# Completing a square for each off-diagonal term: the π electrons of oxirene

Oxirene (C₂H₂O, SMILES C1=CO1, with its heavy atoms numbered from the left). Bond lengths in Å: C1–C2 1.27. We keep 4 electrons in 3 delocalized RHF/cc-pVDZ orbitals, named by their main parts, and freeze the other 18. Filled in the mean field: 1 = p(C1) + p(C2) + p(O), 2 = p(C1) + p(C2) − p(O). Empty: 3 = p(C1) − p(C2).

H = Σ h_pq E_pq + ½ Σ (pq|rs) (E_pq E_rs − δ_qr E_ps), where E_pq = a†_p↑ a_q↑ + a†_p↓ a_q↓. It is defined by these rounded integrals, in units of 5 millihartree, with h_pq = h_qp and (pq|rs) = (qp|rs) = (rs|pq). Any others are zero.
h11 = −379, h22 = −310, h33 = −245, h12 = 30
(11|11) = 106, (11|22) = 93, (11|33) = 77, (22|22) = 89, (22|33) = 83, (33|33) = 102
(12|12) = 30, (13|13) = 11, (23|23) = 18
(11|12) = −22, (22|12) = −8, (33|12) = 16
(13|23) = 14

Proved bounds are rounded outwards, the gaps between them come from the printed numbers, and a number after “at most” is rounded up. Means, estimates and other approximate numbers below are rounded one at a time, so a list of them can miss its exact total in the last digit, and one that shows as zero may just be small. The bounds and gains that are used to compare choices come from unrounded coefficients, so a proof with rounded ones can differ from them. Choices that are combined are tuned again together, so their gains do not simply add.

The aim is to bound the lowest energy E with two up and two down electrons from below, by using the Cauchy–Schwarz inequality to trade every term that moves electrons for terms that only count them.

## A trial state

H is small enough to diagonalize numerically, so we use the ground state and its energy to choose a short trial state, allowing up to nine configurations and 30 determinants in all. For an upper bound, mix these configurations, where |↑↓2⟩ means a†_1↑ a†_2↓ a†_3↑ a†_3↓ acting on the vacuum, and so on:
φ1 = |220⟩
φ2 = |202⟩
φ3 = |↑↓2⟩ − |↓↑2⟩
φ4 = |022⟩
The determinant |220⟩ has the energy −2·379 − 2·310 + 106 + 89 + 4·93 − 2·30 = −871. By the Slater–Condon rules, the lower triangle of ⟨φi|H + 871|φj⟩ is
φ1: 0
φ2: 18, 117
φ3: −28, 52, 416
φ4: 11, 30, 80, 248
Take ψ = 50 φ1 − 9 φ2 + 5 φ3 − 3 φ4. Then ⟨ψ|H + 871|ψ⟩ = −16851 and ⟨ψ|ψ⟩ = 2640, so E ≤ −871 − 16851/2640 ≤ −877.38.

## The terms to pay for

Write a1 = a_1↑ and b1 = a_1↓, x1 = a1†a1 and y1 = b1†b1 for their occupations, x1′ = 1 − x1, and so on. Let D be the part of H that is diagonal in these occupations. The ground state can be taken even or odd under reversing all spins. Then a term and its mirror image have the same mean, so we add their coefficients, and we average over each determinant and its mirror image. Measured from −871, D has the values
|220⟩ 0, |2↑↓⟩ 46, |↑2↓⟩ 97, |202⟩ 117, |↑↓2⟩ 178, |022⟩ 248

The amplitude of a single hop can depend on the other occupations. Wherever the hop can act, we can rewrite it by using x + x′ = 1 and the fixed numbers of electrons: the x′ add up to 1 and the y′ add up to 1. We choose the form whose pieces will be cheapest, which usually means factors that are rarely 1 in ψ:
a2†a1: 60 − 44 y1 − 16 y2 + 4 x3 + 32 y3 becomes 80 y1′ + 52 y2′ + 4 y3′

The rest of H is then Σ t (X + X†), with these terms.

| term | X | t | 2t ⟨X⟩ in ψ |
| --- | --- | --- | --- |
| 1 | a1†b2†b1a2 | 30 | 0.57 |
| 2 | a1†b3†b1a3 | 11 | 0.00 |
| 3 | a2†b2†b1a1 | 30 | 0.61 |
| 4 | a2†b3†b1a3 | 28 | 0.00 |
| 5 | a2†b3†b2a3 | 18 | 0.00 |
| 6 | a3†b3†b1a1 | 11 | −1.25 |
| 7 | a3†b3†b1a2 | 28 | −5.30 |
| 8 | a3†b3†b2a2 | 18 | −6.14 |
| 9 | y1′a2†a1 | 80 | −0.91 |
| 10 | y2′a2†a1 | 52 | −1.77 |
| 11 | y3′a2†a1 | 4 | 0.00 |

## Choosing how to factor each term

If X = ±A†B, and α and β are positive with αβ ≥ t², then
α A†A + β B†B + t (X + X†) = (αA ± tB)†(αA ± tB)/α + (β − t²/α) B†B ≥ 0.
So the term can be traded for −α A†A − β B†B, which is diagonal. In a state where these two have the means p and q, the best ratio is α/β = q/p, and the trade costs 2|t| √(pq). We want the factoring with the smallest pq, among those with at most two fermion operators in each factor. To estimate p and q, use ψ, adding 0.001 to the probability of every determinant, without normalizing again, so that none is free.

Term 4, a2†b3†b1a3:
(b3a2)†(b1a3): ⟨x2y3⟩ ≈ 0.017 and ⟨x3y1⟩ ≈ 0.044, which costs about 1.53
−(b1†a2)†(b3†a3): ⟨x2y1′⟩ ≈ 0.005 and ⟨x3y3′⟩ ≈ 0.002, which costs about 0.18
(a3†a2)†(b3†b1): ⟨x2x3′⟩ ≈ 0.950 and ⟨y1y3′⟩ ≈ 0.950, which costs about 53.20
(b1†b3)†(a2†a3): ⟨y1′y3⟩ ≈ 0.016 and ⟨x2′x3⟩ ≈ 0.043, which costs about 1.47
−(a3†b3)†(a2†b1): ⟨x3′y3⟩ ≈ 0.002 and ⟨x2′y1⟩ ≈ 0.033, which costs about 0.45
(a3†b1†)†(a2†b3†): ⟨x3′y1′⟩ ≈ 0.001 and ⟨x2′y3′⟩ ≈ 0.001, which costs about 0.06
Take (a3†b1†)†(a2†b3†).

Term 7, a3†b3†b1a2:
(b3a3)†(b1a2): ⟨x3y3⟩ ≈ 0.05703 and ⟨x2y1⟩ ≈ 0.96044, which costs about 13.11
−(b1†a3)†(b3†a2): ⟨x3y1′⟩ ≈ 0.01488 and ⟨x2y3′⟩ ≈ 0.94897, which costs about 6.65
(a2†a3)†(b3†b1): ⟨x2′x3⟩ ≈ 0.0432 and ⟨y1y3′⟩ ≈ 0.9500, which costs about 11.34
(b1†b3)†(a3†a2): ⟨y1′y3⟩ ≈ 0.0159 and ⟨x2x3′⟩ ≈ 0.9500, which costs about 6.88
−(a2†b3)†(a3†b1): ⟨x2′y3⟩ ≈ 0.04215 and ⟨x3′y1⟩ ≈ 0.94897, which costs about 11.20
(a2†b1†)†(a3†b3†): ⟨x2′y1′⟩ ≈ 0.01047 and ⟨x3′y3′⟩ ≈ 0.94797, which costs about 5.58
Take (a2†b1†)†(a3†b3†).

Term 8, a3†b3†b2a2:
(b3a3)†(b2a2): ⟨x3y3⟩ ≈ 0.0570 and ⟨x2y2⟩ ≈ 0.9544, which costs about 8.40
−(b2†a3)†(b3†a2): ⟨x3y2′⟩ ≈ 0.0422 and ⟨x2y3′⟩ ≈ 0.9490, which costs about 7.20
(a2†a3)†(b3†b2): ⟨x2′x3⟩ ≈ 0.0432 and ⟨y2y3′⟩ ≈ 0.9500, which costs about 7.29
(b2†b3)†(a3†a2): ⟨y2′y3⟩ ≈ 0.0432 and ⟨x2x3′⟩ ≈ 0.9500, which costs about 7.29
−(a2†b3)†(a3†b2): ⟨x2′y3⟩ ≈ 0.0422 and ⟨x3′y2⟩ ≈ 0.9490, which costs about 7.20
(a2†b2†)†(a3†b3†): ⟨x2′y2′⟩ ≈ 0.0317 and ⟨x3′y3′⟩ ≈ 0.9480, which costs about 6.24
Take (a2†b2†)†(a3†b3†).

Term 10, y2′a2†a1:
(b2†a2)†(b2†a1): ⟨x2y2′⟩ ≈ 0.01147 and ⟨x1y2′⟩ ≈ 0.03268, which costs about 2.01
−(a1†b2†)†(a2†b2†): ⟨x1′y2′⟩ ≈ 0.01047 and ⟨x2′y2′⟩ ≈ 0.03168, which costs about 1.89
(y2′)†(a2†a1): ⟨y2′⟩ ≈ 0.0432 and ⟨x1x2′⟩ ≈ 0.0432, which costs about 4.49
(a1†a2)†(y2′): ⟨x1′x2⟩ ≈ 0.01588 and ⟨y2′⟩ ≈ 0.04315, which costs about 2.72
Take −(a1†b2†)†(a2†b2†).

## Balancing the squares

Factor the other terms by the same rule. The bound will be the lowest value of what is left of D, so no determinant may be lowered too far. Each proof is tuned with a small margin for rounding and a slight preference for small α and β, which can lower its bound a little. With the ratios that suit ψ, |022⟩ would be left at about −117.0. Shifting the ratios numerically, to make the lowest value as high as possible, gives these.

| term | t | X | α A†A | β B†B | slack in ψ |
| --- | --- | --- | --- | --- | --- |
| 1 | 30 | (a2†b1†)†(a1†b2†) | 30 x2′y1′ | 30 x1′y2′ | 1.14 |
| 2 | 11 | (a3†b1†)†(a1†b3†) | 11 x3′y1′ | 11 x1′y3′ | 0.00 |
| 3 | 30 | (a1†b1†)†(a2†b2†) | 59.1 x1′y1′ | 15.23 x2′y2′ | 1.28 |
| 4 | 28 | (a3†b1†)†(a2†b3†) | 28 x3′y1′ | 28 x2′y3′ | 0.00 |
| 5 | 18 | (a3†b2†)†(a2†b3†) | 18 x3′y2′ | 18 x2′y3′ | 0.00 |
| 6 | 11 | (a1†b1†)†(a3†b3†) | 92 x1′y1′ | 1.32 x3′y3′ | 0.31 |
| 7 | 28 | (a2†b1†)†(a3†b3†) | 177 x2′y1′ | 4.43 x3′y3′ | 0.57 |
| 8 | 18 | (a2†b2†)†(a3†b3†) | 76.4 x2′y2′ | 4.25 x3′y3′ | 0.23 |
| 9 | 80 | −(a1†b1†)†(a2†b1†) | 105 x1′y1′ | 60.96 x2′y1′ | 0.03 |
| 10 | 52 | −(a1†b2†)†(a2†b2†) | 77.4 x1′y2′ | 34.94 x2′y2′ | 0.03 |
| 11 | 4 | −(a1†b3†)†(a2†b3†) | 4 x1′y3′ | 4.01 x2′y3′ | 0.00 |

What is left of D is
|220⟩ −10, |2↑↓⟩ 11.995, |↑2↓⟩ 70, |202⟩ −9.57, |↑↓2⟩ −9.68, |022⟩ −8.1
Its lowest value gives E ≥ −871 − 10 = −881. That is at most 3.62 below the upper bound. The slacks in the table account for 3.59, and determinants that are left above the lowest for 0.03.

## Looking for better squares

No ratios can do much better with these squares, because they can't rule out a mixture of determinants with about these probabilities, each including its mirror image, in which the terms lower the energy by as much as the squares allow:
|220⟩ 0.894, |202⟩ 0.049, |↑↓2⟩ 0.044, |022⟩ 0.013
These are rounded, and any under 0.000001 are left out, so they may not add up to exactly 1.

A new square can help only if it rules that mixture out.
- Another factoring can help only if its pq is smaller for the mixture.
- Putting 1 = a†a + aa† between A† and B, for any spin orbital, gives factors with one more fermion operator, which lower fewer determinants.
- A square of two products lets its term lower the energy, whatever its sign in ψ. If the term doesn't really lower the energy, add a third product that cancels the other two on ψ. Its cross terms change other terms' coefficients.

For each term, we scan all the other factorings, and all the ways to insert 1 just once in its present factoring, to find which cost least for the mixture. We also scan the terms' factors for a third product that cancels well. The candidates are the most promising few of each kind, judged by their costs and by the terms' signs in ψ.

With the best unrounded ratios, the squares so far give about −880.93. Here are the candidates that the scan picks, with costs from the unrounded probabilities, and each with the rise from that when all the ratios are balanced again (computed, not proved).
1. Factor some of term 1 as −(b1†a1)†(b2†a2). Its cost for the mixture goes from 1.33 to 1.33. Rise: 0.00.
2. Square a2†b1† + a1†b2† − 1.1 a2†b2† for term 1. That term's full cost for the mixture is 1.33, and it contributes 0.57 in ψ. Rise: 1.59.
3. Factor some of term 2 as −(b1†a1)†(b3†a3). Its cost for the mixture goes from 0.00 to 0.00. Rise: 0.00.
4. Square a1†b1† + a2†b2† − 2.4 a1†b2† for term 3. That term's full cost for the mixture is 1.49, and it contributes 0.61 in ψ. Rise: 1.44.
5. Square a1†b2† − a2†b2† + 1.3 a1†b1† for term 10. That term's full cost for the mixture is 3.43, and it contributes −1.77 in ψ. Rise: 0.00.
We add them in turn, largest rise first, and keep up to four that each gain more than 0.03 plus 6% of the gap to the upper bound, both alone and on top of those already kept. If together they close less than 15% of that gap, we keep none.
Take candidate 2, for a bound of about −879.34.

We scan again, and try five candidates, but none adds enough to keep. The best would raise the bound by about 0.15 (computed, not proved).

## The improved proof

With |A|² = A†A, subtract
23.6|a2†b1† + a1†b2† − 1.1 a2†b2†|², which takes 23.6 x2′y1′ + 23.6 x1′y2′ + 28.556 x2′y2′ from D
That leaves t = 6.4 for term 1 and t = 0.08 for term 10.

| term | t | X | α A†A | β B†B | slack in ψ |
| --- | --- | --- | --- | --- | --- |
| 1 | 6.4 | (a2†b1†)†(a1†b2†) | 6.4 x2′y1′ | 6.4 x1′y2′ | 0.24 |
| 2 | 11 | (a3†b1†)†(a1†b3†) | 11 x3′y1′ | 11 x1′y3′ | 0.00 |
| 3 | 30 | (a1†b1†)†(a2†b2†) | 62.4 x1′y1′ | 14.43 x2′y2′ | 1.27 |
| 4 | 28 | (a3†b1†)†(a2†b3†) | 28 x3′y1′ | 28 x2′y3′ | 0.00 |
| 5 | 18 | (a3†b2†)†(a2†b3†) | 18 x3′y2′ | 18 x2′y3′ | 0.00 |
| 6 | 11 | (a1†b1†)†(a3†b3†) | 104 x1′y1′ | 1.17 x3′y3′ | 0.21 |
| 7 | 28 | (a2†b1†)†(a3†b3†) | 239 x2′y1′ | 3.29 x3′y3′ | 0.08 |
| 8 | 18 | (a2†b2†)†(a3†b3†) | 82 x2′y2′ | 3.96 x3′y3′ | 0.13 |
| 9 | 80 | −(a1†b1†)†(a2†b1†) | 88.7 x1′y1′ | 72.16 x2′y1′ | 0.08 |
| 10 | 0.08 | −(a1†b2†)†(a2†b2†) | 0.15 x1′y2′ | 0.05 x2′y2′ | 0.00 |
| 11 | 4 | −(a1†b3†)†(a2†b3†) | 4 x1′y3′ | 4 x2′y3′ | 0.00 |

What is left of D is
|220⟩ −8.42, |2↑↓⟩ 12, |↑2↓⟩ 70, |202⟩ −8.036, |↑↓2⟩ −7.655, |022⟩ −7.1
Its lowest value gives E ≥ −871 − 8.42 = −879.42. That is at most 2.04 below the upper bound. The slacks in the table account for 2.01, the squares of three products for 0.00, and determinants that are left above the lowest for 0.03.

## Result

So −879.42 ≤ E ≤ −877.38 is proved for this Hamiltonian. The window is 2.04 wide (about 10 millihartree), against the 6.38 by which the upper bound lies below the lowest determinant. Diagonalizing in floating point gives E ≈ −877.40, which isn't part of the proof.

# The same method for 4 electrons in 4 orbitals of N-methylacetamide with its C1–N bond stretched to 2.80 Å

N-methylacetamide (C₃H₇NO, SMILES CNC(C)=O, with its heavy atoms numbered from the left), with its C1–N bond stretched from 1.44 to 2.80 Å. Bond lengths in Å: N–C3 1.35; C3–O 1.21. We keep 4 electrons in 4 localized RHF/6-31G orbitals, and freeze the other 36. Filled in the mean field: 1 = σ(C1–N), 2 = π(C3–O). Empty: 3 = σ*(C1–N), 4 = π*(N–C3–O). Only the repulsion integrals that round to at least 20 millihartree in size are kept, and the mean field of the others is included in h.

H = Σ h_pq E_pq + ½ Σ (pq|rs) (E_pq E_rs − δ_qr E_ps), where E_pq = a†_p↑ a_q↑ + a†_p↓ a_q↓. It is defined by these rounded integrals, in units of 10 millihartree, with h_pq = h_qp and (pq|rs) = (qp|rs) = (rs|pq). Any others are zero.
h11 = −159, h22 = −151, h33 = −99, h44 = −110, h13 = 20, h24 = −5
(11|11) = 58, (11|22) = 22, (11|33) = 39, (11|44) = 30, (22|22) = 61, (22|33) = 17, (22|44) = 48, (33|33) = 50, (33|44) = 21, (44|44) = 53
(13|13) = 12, (24|24) = 13
(11|13) = −14, (11|24) = −3, (22|13) = −3, (22|24) = 11, (33|13) = 4, (44|13) = −7, (44|24) = −3

The aim is to bound the lowest energy E with two up and two down electrons from below, by using the Cauchy–Schwarz inequality to trade every term that moves electrons for terms that only count them.

## A trial state

H is small enough to diagonalize numerically, so we use the ground state and its energy to choose a short trial state, allowing up to nine configurations and 30 determinants in all. For an upper bound, mix these configurations, where |↑2↓0⟩ means a†_1↑ a†_2↑ a†_2↓ a†_3↓ acting on the vacuum, and so on:
φ1 = |2200⟩
φ2 = |2002⟩
φ3 = |0220⟩
φ4 = |↑2↓0⟩ − |↓2↑0⟩
φ5 = |2↑0↓⟩ − |2↓0↑⟩
φ6 = |0022⟩
φ7 = |↑0↓2⟩ − |↓0↑2⟩
φ8 = |0↑2↓⟩ − |0↓2↑⟩
The determinant |2200⟩ has the energy −2·159 − 2·151 + 58 + 61 + 4·22 = −413. By the Slater–Condon rules, the lower triangle of ⟨φi|H + 413|φj⟩ is
φ1: 0
φ2: 13, 106
φ3: 12, 0, 92
φ4: 0, 0, 36, 86
φ5: 0, −28, 0, 0, 114
φ6: 0, 12, 13, 0, 0, 182
φ7: 0, −16, 0, 26, 0, 20, 282
φ8: 0, 0, 12, 0, 24, −16, 0, 282
Take ψ = 100 φ1 − 13 φ2 − 15 φ3 + 6 φ4 − 3 φ5 + 2 φ6 − φ7 + φ8. Then ⟨ψ|H + 413|ψ⟩ = −37216 and ⟨ψ|ψ⟩ = 10492, so E ≤ −413 − 37216/10492 ≤ −416.54.

## The terms to pay for

The ground state can be taken even or odd under reversing all spins. Then a term and its mirror image have the same mean, so we add their coefficients, and we average over each determinant and its mirror image. Measured from −413, D has the values
|2200⟩ 0, |2↑↓0⟩ 30, |↑2↓0⟩ 31, |2↑0↓⟩ 44, |↑↓↑↓⟩ 46, |↑20↓⟩ 60, |↑↓↓↑⟩ 71, |↑↑↓↓⟩ 71, |↑↓20⟩ 77, |20↑↓⟩ 91, |0220⟩ 92, |02↑↓⟩ 101, |↑↓02⟩ 101, |2002⟩ 106, |0↑2↓⟩ 128, |↑0↓2⟩ 129, |↑02↓⟩ 134, |2020⟩ 137, |0↑↓2⟩ 138, |0202⟩ 171, |0022⟩ 182

The amplitude of a single hop can depend on the other occupations. Wherever the hop can act, we can rewrite it by using x + x′ = 1 and the fixed numbers of electrons: the x add up to 2 and the y add up to 2. We choose the form whose pieces will be cheapest, which usually means factors that are rarely 1 in ψ:
a3†a1: 40 − 28 y1 − 6 x2 − 6 y2 + 8 y3 − 14 x4 − 14 y4 becomes 22 y1′ − 8 x2′ + 14 y3 − 8 y4
a4†a2: −10 − 6 x1 − 6 y1 + 22 y2 − 6 y4 becomes 6 x1′ + 6 y1′ − 22 y2′ − 6 y4

The rest of H is then Σ t (X + X†), with these terms.

| term | X | t | 2t ⟨X⟩ in ψ |
| --- | --- | --- | --- |
| 1 | a1†b3†b1a3 | 12 | 0.08 |
| 2 | a2†b4†b2a4 | 13 | 0.02 |
| 3 | a3†b3†b1a1 | 12 | −3.50 |
| 4 | a4†b4†b2a2 | 13 | −3.33 |
| 5 | y1′a3†a1 | 22 | −0.39 |
| 6 | x2′a3†a1 | −8 | −0.02 |
| 7 | y3a3†a1 | 14 | −0.25 |
| 8 | y4a3†a1 | −8 | −0.02 |
| 9 | x1′a4†a2 | 6 | −0.01 |
| 10 | y1′a4†a2 | 6 | −0.01 |
| 11 | y2′a4†a2 | −22 | −0.17 |
| 12 | y4a4†a2 | −6 | −0.05 |

## Choosing how to factor each term

Term 1, a1†b3†b1a3:
(b3a1)†(b1a3): ⟨x1y3⟩ ≈ 0.0125 and ⟨x3y1⟩ ≈ 0.0125, which costs about 0.30
−(b1†a1)†(b3†a3): ⟨x1y1′⟩ ≈ 0.0125 and ⟨x3y3′⟩ ≈ 0.0125, which costs about 0.30
(a3†a1)†(b3†b1): ⟨x1x3′⟩ ≈ 0.986457 and ⟨y1y3′⟩ ≈ 0.986457, which costs about 23.67
(b1†b3)†(a1†a3): ⟨y1′y3⟩ ≈ 0.0375 and ⟨x1′x3⟩ ≈ 0.0375, which costs about 0.90
−(a3†b3)†(a1†b1): ⟨x3′y3⟩ ≈ 0.0125 and ⟨x1′y1⟩ ≈ 0.0125, which costs about 0.30
(a3†b1†)†(a1†b3†): ⟨x3′y1′⟩ ≈ 0.0125 and ⟨x1′y3′⟩ ≈ 0.0125, which costs about 0.30
Take (b3a1)†(b1a3).

Term 3, a3†b3†b1a1:
(b3a3)†(b1a1): ⟨x3y3⟩ ≈ 0.031 and ⟨x1y1⟩ ≈ 0.980, which costs about 4.18
−(b1†a3)†(b3†a1): ⟨x3y1′⟩ ≈ 0.031 and ⟨x1y3′⟩ ≈ 0.980, which costs about 4.18
(a1†a3)†(b3†b1): ⟨x1′x3⟩ ≈ 0.0375 and ⟨y1y3′⟩ ≈ 0.9865, which costs about 4.62
(b1†b3)†(a3†a1): ⟨y1′y3⟩ ≈ 0.0375 and ⟨x1x3′⟩ ≈ 0.9865, which costs about 4.62
−(a1†b3)†(a3†b1): ⟨x1′y3⟩ ≈ 0.031 and ⟨x3′y1⟩ ≈ 0.980, which costs about 4.18
(a1†b1†)†(a3†b3†): ⟨x1′y1′⟩ ≈ 0.031 and ⟨x3′y3′⟩ ≈ 0.980, which costs about 4.18
Take (b3a3)†(b1a1).

Term 4, a4†b4†b2a2:
(b4a4)†(b2a2): ⟨x4y4⟩ ≈ 0.0257 and ⟨x2y2⟩ ≈ 0.9904, which costs about 4.15
−(b2†a4)†(b4†a2): ⟨x4y2′⟩ ≈ 0.0257 and ⟨x2y4′⟩ ≈ 0.9904, which costs about 4.15
(a2†a4)†(b4†b2): ⟨x2′x4⟩ ≈ 0.0296 and ⟨y2y4′⟩ ≈ 0.9944, which costs about 4.46
(b2†b4)†(a4†a2): ⟨y2′y4⟩ ≈ 0.0296 and ⟨x2x4′⟩ ≈ 0.9944, which costs about 4.46
−(a2†b4)†(a4†b2): ⟨x2′y4⟩ ≈ 0.0257 and ⟨x4′y2⟩ ≈ 0.9904, which costs about 4.15
(a2†b2†)†(a4†b4†): ⟨x2′y2′⟩ ≈ 0.0257 and ⟨x4′y4′⟩ ≈ 0.9904, which costs about 4.15
Take (b4a4)†(b2a2).

Term 5, y1′a3†a1:
(b1†a3)†(b1†a1): ⟨x3y1′⟩ ≈ 0.0310 and ⟨x1y1′⟩ ≈ 0.0125, which costs about 0.87
−(a1†b1†)†(a3†b1†): ⟨x1′y1′⟩ ≈ 0.0310 and ⟨x3′y1′⟩ ≈ 0.0125, which costs about 0.87
(y1′)†(a3†a1): ⟨y1′⟩ ≈ 0.04354 and ⟨x1x3′⟩ ≈ 0.98646, which costs about 9.12
(a1†a3)†(y1′): ⟨x1′x3⟩ ≈ 0.0375 and ⟨y1′⟩ ≈ 0.0435, which costs about 1.78
Take (b1†a3)†(b1†a1).

Term 8, y4a3†a1:
(b4a3)†(b4a1): ⟨x3y4⟩ ≈ 0.0096 and ⟨x1y4⟩ ≈ 0.0261, which costs about 0.25
−(a1†b4)†(a3†b4): ⟨x1′y4⟩ ≈ 0.0096 and ⟨x3′y4⟩ ≈ 0.0261, which costs about 0.25
(y4)†(a3†a1): ⟨y4⟩ ≈ 0.0356 and ⟨x1x3′⟩ ≈ 0.9865, which costs about 3.00
(a1†a3)†(y4): ⟨x1′x3⟩ ≈ 0.038 and ⟨y4⟩ ≈ 0.036, which costs about 0.59
Take (b4a3)†(b4a1).

## Balancing the squares

Factor the other terms by the same rule. With the ratios that suit ψ, |↑↓20⟩ would be left at about −65.7. Shifting the ratios numerically, to make the lowest value as high as possible, gives these.

| term | t | X | α A†A | β B†B | slack in ψ |
| --- | --- | --- | --- | --- | --- |
| 1 | 12 | (b3a1)†(b1a3) | 12 x1y3 | 12 x3y1 | 0.17 |
| 2 | 13 | (b4a2)†(b2a4) | 13 x2y4 | 13 x4y2 | 0.05 |
| 3 | 12 | (b3a3)†(b1a1) | 23.6 x3y3 | 6.11 x1y1 | 2.95 |
| 4 | 13 | (b4a4)†(b2a2) | 46.9 x4y4 | 3.61 x2y2 | 1.00 |
| 5 | 22 | (b1†a3)†(b1†a1) | 25.9 x3y1′ | 18.69 x1y1′ | 0.25 |
| 6 | −8 | (a1†a2†)†(a2†a3†) | 10.2 x1′x2′ | 6.28 x2′x3′ | 0.10 |
| 7 | 14 | (b3a3)†(b3a1) | 11.2 x3y3 | 17.5 x1y3 | 0.06 |
| 8 | −8 | (b4a3)†(b4a1) | 10.2 x3y4 | 6.28 x1y4 | 0.10 |
| 9 | 6 | −(a1†a2†)†(a1†a4†) | 14.5 x1′x2′ | 2.49 x1′x4′ | 0.06 |
| 10 | 6 | (b1†a4)†(b1†a2) | 3.22 x4y1′ | 11.2 x2y1′ | 0.27 |
| 11 | −22 | (b2†a4)†(b2†a2) | 33.2 x4y2′ | 14.58 x2y2′ | 0.40 |
| 12 | −6 | (b4a4)†(b4a2) | 2.69 x4y4 | 13.4 x2y4 | 0.01 |

What is left of D is
|2200⟩ −9.72, |2↑↓0⟩ −4.15, |↑2↓0⟩ −9.55, |2↑0↓⟩ 4.62, |↑↓↑↓⟩ −8.425, |↑20↓⟩ 18.605, |↑↓↓↑⟩ 2.82, |↑↑↓↓⟩ −7.175, |↑↓20⟩ −9.38, |20↑↓⟩ 36.16, |0220⟩ 14, |02↑↓⟩ 45.585, |↑↓02⟩ −9.415, |2002⟩ 4.54, |0↑2↓⟩ 14.405, |↑0↓2⟩ −9.225, |↑02↓⟩ 18.965, |2020⟩ 54.59, |0↑↓2⟩ 5.6, |0202⟩ 63.98, |0022⟩ 0.39
Its lowest value gives E ≥ −413 − 9.72 = −422.72. That is at most 6.18 below the upper bound. The slacks in the table account for 5.42, and determinants that are left above the lowest for 0.77. Rounding accounts for the remaining −0.01.

## Looking for better squares

No ratios can do much better with these squares, because they can't rule out a mixture of determinants with about these probabilities, each including its mirror image, in which the terms lower the energy by as much as the squares allow:
|2200⟩ 0.740, |↑2↓0⟩ 0.016, |↑↓20⟩ 0.187, |↑↓02⟩ 0.023, |↑0↓2⟩ 0.035
These are rounded, and any under 0.000001 are left out, so they may not add up to exactly 1.

With the best unrounded ratios, the squares so far give about −422.62. Here are the candidates that the scan picks, with costs from the unrounded probabilities, and each with the rise from that when all the ratios are balanced again (computed, not proved).
1. Square b3a1 + b1a3 + 0.8 b3a3 for term 1. That term's full cost for the mixture is 2.85, and it contributes 0.08 in ψ. Rise: 2.07.
2. Factor some of term 3 as (a1†b1†)†(a3†b3†). Its cost for the mixture goes from 8.93 to 0.00. Rise: 2.35.
3. Insert x1 + x1′ in term 3, for −(a1†b3a3)†(x1b1). Its cost for the mixture goes from 8.93 to 6.31. Rise: 2.25.
4. Factor some of term 5 as −(a1†b1†)†(a3†b1†). Its cost for the mixture goes from 4.86 to 0.00. Rise: 2.34.
5. Insert x1 + x1′ in term 5, for −(a1†b1†a3)†(x1b1†). Its cost for the mixture goes from 4.86 to 0.00. Rise: 2.03.
6. Square b1†a3 + b1†a1 − 1.5 b3†a3 for term 5. That term's full cost for the mixture is 4.86, and it contributes −0.39 in ψ. Rise: 1.03.
7. Insert x3 + x3′ in term 7, for −(x3b3)†(a3†b3a1). Its cost for the mixture goes from 4.17 to 1.92. Rise: 1.49.
8. Square b3a3 + b3a1 + 1.5 b1a3 for term 7. That term's full cost for the mixture is 4.17, and it contributes −0.25 in ψ. Rise: 2.00.
Take candidates 1 and 2, for a bound of about −419.51. The other large rises overlap with these.

What can't be ruled out now is a mixture of determinants with about these probabilities, each including its mirror image, in which the terms lower the energy by as much as the squares allow:
|2200⟩ 0.878, |↑↓↑↓⟩ 0.0016, |↑↓20⟩ 0.026, |0220⟩ 0.015, |↑↓02⟩ 0.054, |0↑↓2⟩ 0.023, |0022⟩ 0.0029
These are rounded, and any under 0.000001 are left out, so they may not add up to exactly 1.

With the best unrounded ratios, the squares so far give about −419.51. Here are the candidates that the scan picks, with costs from the unrounded probabilities, and each with the rise from that when all the ratios are balanced again (computed, not proved).
1. Square b4a2 + b2a4 − 0.47 b4a4 for term 2. That term's full cost for the mixture is 1.00, and it contributes 0.02 in ψ. Rise: 0.49.
2. Insert x4 + x4′ in term 3, for (a1†b1†a4)†(a3†b3†a4) + (a1†a4†b1†)†(a3†a4†b3†). Its cost for the mixture goes from 4.71 to 3.69. Rise: 0.11.
3. Factor some of term 4 as (a2†b2†)†(a4†b4†). Its cost for the mixture goes from 6.94 to 1.33. Rise: 0.51.
4. Insert x1 + x1′ in term 4, for (b4a4a1)†(b2a2a1) + (a1†b4a4)†(a1†b2a2). Its cost for the mixture goes from 6.94 to 4.74. Rise: 0.51.
5. Square b1†a3 + b1†a1 − 1.5 b3†a3 for term 5. That term's full cost for the mixture is 1.84, and it contributes −0.39 in ψ. Rise: 0.01.
6. Square b3a3 + b3a1 + 1.5 b1a3 for term 7. That term's full cost for the mixture is 0.66, and it contributes −0.25 in ψ. Rise: 0.00.
7. Factor some of term 11 as −(a2†b2†)†(a4†b2†). Its cost for the mixture goes from 2.06 to 0.27. Rise: 1.18.
8. Insert x2 + x2′ in term 11, for −(a2†b2†a4)†(x2b2†). Its cost for the mixture goes from 2.06 to 0.54. Rise: 0.69.
Take candidates 1, 3, 4 and 7, for a bound of about −417.51. The other large rises overlap with these.

We allow only two rounds, so we stop here.

## The improved proof

With |A|² = A†A, subtract
8.7|b3a1 + b1a3 + 0.8 b3a3|², which takes 8.7 x1y3 + 8.7 x3y1 + 5.568 x3y3 from D
6.4|b4a2 + b2a4 − 0.47 b4a4|², which takes 6.4 x2y4 + 6.4 x4y2 + 1.41376 x4y4 from D
That leaves t = 3.3 for term 1, t = 6.6 for term 2, t = 0.08 for term 7 and t = 0.016 for term 12.

| term | t | X | α A†A | β B†B | slack in ψ |
| --- | --- | --- | --- | --- | --- |
| 1 | 3.3 | (b3a1)†(b1a3) | 3.3 x1y3 | 3.3 x3y1 | 0.05 |
| 2 | 6.6 | (b4a2)†(b2a4) | 6.6 x2y4 | 6.6 x4y2 | 0.03 |
| 3 | 3.8 | (b3a3)†(b1a1) | 19 x3y3 | 0.76 x1y1 | 0.05 |
| 3 | 8.2 | (a1†b1†)†(a3†b3†) | 42.5 x1′y1′ | 1.59 x3′y3′ | 0.08 |
| 4 | 13 | (b4a4a1)†(b2a2a1) | 75.9 x1x4y4 | 2.23 x1x2y2 | 0.13 |
| 4 | 13 | (a1†b4a4)†(a1†b2a2) | 48.1 x1′x4y4 | 3.52 x1′x2y2 | 0.02 |
| 5 | 22 | (b1†a3)†(b1†a1) | 15.13 x3y1′ | 32 x1y1′ | 0.06 |
| 6 | −8 | (a1†a2†)†(a2†a3†) | 9.69 x1′x2′ | 6.61 x2′x3′ | 0.10 |
| 7 | 0.08 | (b3a3)†(b3a1) | 0.06 x3y3 | 0.11 x1y3 | 0.00 |
| 8 | −8 | (b4a3)†(b4a1) | 9.69 x3y4 | 6.61 x1y4 | 0.10 |
| 9 | 6 | −(a1†a2†)†(a1†a4†) | 7.98 x1′x2′ | 4.52 x1′x4′ | 0.10 |
| 10 | 6 | (b1†a4)†(b1†a2) | 7.98 x4y1′ | 4.52 x2y1′ | 0.10 |
| 11 | −0.2 | (b2†a4)†(b2†a2) | 0.16 x4y2′ | 0.25 x2y2′ | 0.00 |
| 11 | −21.8 | −(a2†b2†)†(a4†b2†) | 17.22 x2′y2′ | 27.6 x4′y2′ | 0.14 |
| 12 | 0.016 | (b4a4)†(b4a2) | 0.02 x4y4 | 0.02 x2y4 | 0.00 |

What is left of D is
|2200⟩ −4.58, |2↑↓0⟩ 3.26, |↑2↓0⟩ −4.45, |2↑0↓⟩ 8.105, |↑↓↑↓⟩ 14.08, |↑20↓⟩ 20.96, |↑↓↓↑⟩ 1.61, |↑↑↓↓⟩ 1.61, |↑↓20⟩ 0.567, |20↑↓⟩ 35.63, |0220⟩ −2.818, |02↑↓⟩ 18.79, |↑↓02⟩ −3.83876, |2002⟩ −4.28376, |0↑2↓⟩ −3.383, |↑0↓2⟩ −4.14876, |↑02↓⟩ 25.667, |2020⟩ 42.682, |0↑↓2⟩ 1.26624, |0202⟩ 35.33624, |0022⟩ −2.51176
Its lowest value gives E ≥ −413 − 4.58 = −417.58. That is at most 1.04 below the upper bound. The slacks in the table account for 0.96, the squares of three products for 0.00, and determinants that are left above the lowest for 0.07. Rounding accounts for the remaining 0.01.

## Result

So −417.58 ≤ E ≤ −416.54 is proved for this Hamiltonian. The window is 1.04 wide (about 10 millihartree), against the 3.54 by which the upper bound lies below the lowest determinant. Diagonalizing in floating point gives E ≈ −416.57, which isn't part of the proof.